Four spin-½ fermions in a quartic double well, in one dimension

Four spin-½ fermions (ħ = m = 1) move in the continuum on the whole line, in the potential v(x) = 0.1x⁴ − 0.4x². They have the softened dipolar repulsion w(r) = 2/(r² + 1)^(3/2). E is the lowest singlet, and E′ the lowest triplet.

Bounds, including those on v, orbital energies and Onsager's cost, are rounded outwards (lower ones down, upper ones up). Gaps and the percentage recovered come from the printed numbers.

Cutting the line at ±5 with Neumann conditions can only lower E, and v ≥ 52.500 outside. With one, two, three or four particles out there, their repulsion dropped and the rest bounded as below, the energy is at least 1.833 + 52.500 = 54.333, 0.477 + 2 × 52.500 = 105.477, −0.024 + 3 × 52.500 = 157.476 or 4 × 52.500 = 210.000. So a lower bound for |x| < 5 holds on the whole line, up to 54.333.

Inside the cuts, orbitals 1 to 5 have energies of at least −0.024, 0.376, 1.256, 2.260, 3.417. Dropping w gives E ≥ −2 × 0.024 + 2 × 0.376 = 0.704.

Onsager: w is positive definite, so the four particles with countercharges 0.9, 0.9, 0.9 and 0.9 at −1.75, −0.75, 0.75 and 1.75 have energy ≥ 0, self-terms included. In place of their repulsion, v gains 0.9w(|x + 1.75|) + 0.9w(|x + 0.75|) + 0.9w(|x − 0.75|) + 0.9w(|x − 1.75|), at a cost of ½(4 + 0.9² + 0.9² + 0.9² + 0.9²)w(0) + 1.62w(1) + 0.81w(1.5) + 1.62w(2.5) + 0.81w(3.5) ≤ 8.862. The new levels inside the cuts give E ≥ 2 × 2.554 + 2 × 2.866 − 8.862 = 1.978, recovering 42% of w's effect (about 3.06).

A preliminary trial state gives E ≤ 3.77. Bazley's inequality w ≥ P[P(w + c)⁻¹P]⁻¹P − c holds for any projection P and shift c > 0. If P keeps the orbital products with energy under the cutoff 3.77 + 6c, all others stay at or above 3.77, and a finite matrix gives the bound. Projected singly, the pairs in the orbitals (1,1,2,2), even or odd under exchange, would trade means for harmonic means:
pair | number | ⟨w⟩ | 1/⟨1/(w + 0.2)⟩ − 0.2
(1,1) even | 1 | 0.826 | 0.434
(1,2) odd | 3 | 0.676 − 0.435 ≈ 0.241 | 0.157
(1,2) even | 1 | 0.676 + 0.435 ≈ 1.111 | 0.735
(2,2) even | 1 | 0.724 | 0.271
First order is about 0.704 + 0.826 + 3 × 0.241 + 1.111 + 0.724 ≈ 4.088. The cutoff 4.97 keeps 18 singlets and gives 3.575. The best trial state's main configurations in the first eight orbitals have these uncertified weights.
orbitals | energy | in that matrix's lowest state | in the best trial state
(1,1,2,2) | −2 × 0.024 + 2 × 0.376 = 0.704 | 0.8840 | 0.8707
(1,2,2,3) | −0.024 + 2 × 0.376 + 1.256 = 1.984 | 0.0593 | 0.0535
(1,1,2,4) | −2 × 0.024 + 0.376 + 2.260 = 2.588 | 0.0349 | 0.0357
(1,1,3,3) | −2 × 0.024 + 2 × 1.256 = 2.464 | 0.0093 | 0.0112
(1,2,3,4) | −0.024 + 0.376 + 1.256 + 2.260 = 3.868 | 0.0042 | 0.0052
(1,2,2,5) | −0.024 + 2 × 0.376 + 3.417 = 4.145 | 0.0030 | 0.0052
(2,2,3,3) | 2 × 0.376 + 2 × 1.256 = 3.264 | 0.0035 | 0.0047
all others | – | 0.0018 | 0.0138

Rayleigh–Ritz with walls at ±5 gives upper bounds, and gaps are relative to w's effect, 3.06.
c | cutoff | Neumann states | lower | upper | gap | time
0.2 | 4.97 | 18 | 3.57 | 3.83 | 8.5% | 30 ms
0.7 | 7.97 | 58 | 3.732 | 3.772 | 1.3% | 40 ms
1.5 | 12.77 | 191 | 3.7604 | 3.7657 | 0.17% | 70 ms
3 | 21.77 | 777 | 3.76439 | 3.76473 | 0.011% | 0.36 s
At the fixed cutoff 12.77, c = 0.075 gives 3.7468, c = 0.75 gives 3.7577, c = 1.5 gives 3.7604 and c = 1.65 gives only the omitted states' 12.77 − 6 × 1.65 = 2.87. Altogether 3.76439 ≤ E ≤ 3.76473.

The same method encloses the other states.
state | bound without w (inside the cuts) | main orbitals and weight | lower | upper | minus E
lowest triplet | 1.584 | (1,1,2,3), 87% | 4.42308 | 4.42350 | [0.65835, 0.65911]
lowest quintet | 3.868 | (1,2,3,4), 96% | 5.906851 | 5.906931 | [2.142121, 2.142541]
The ratio of the quintet's excitation energy to the triplet's lies in [3.2500, 3.2545].

Other repulsions give:
w | E | E′ − E
0.2/(r² + 1)^(3/2) | [1.04068, 1.04071] | [0.85685, 0.85700]
0.5/(r² + 1)^(3/2) | [1.52833, 1.52843] | [0.82265, 0.82330]
1/(r² + 1)^(3/2) | [2.30837, 2.30858] | [0.76682, 0.76843]
3/(r² + 1)^(3/2) | [5.0998, 5.1015] | [0.5511, 0.5553]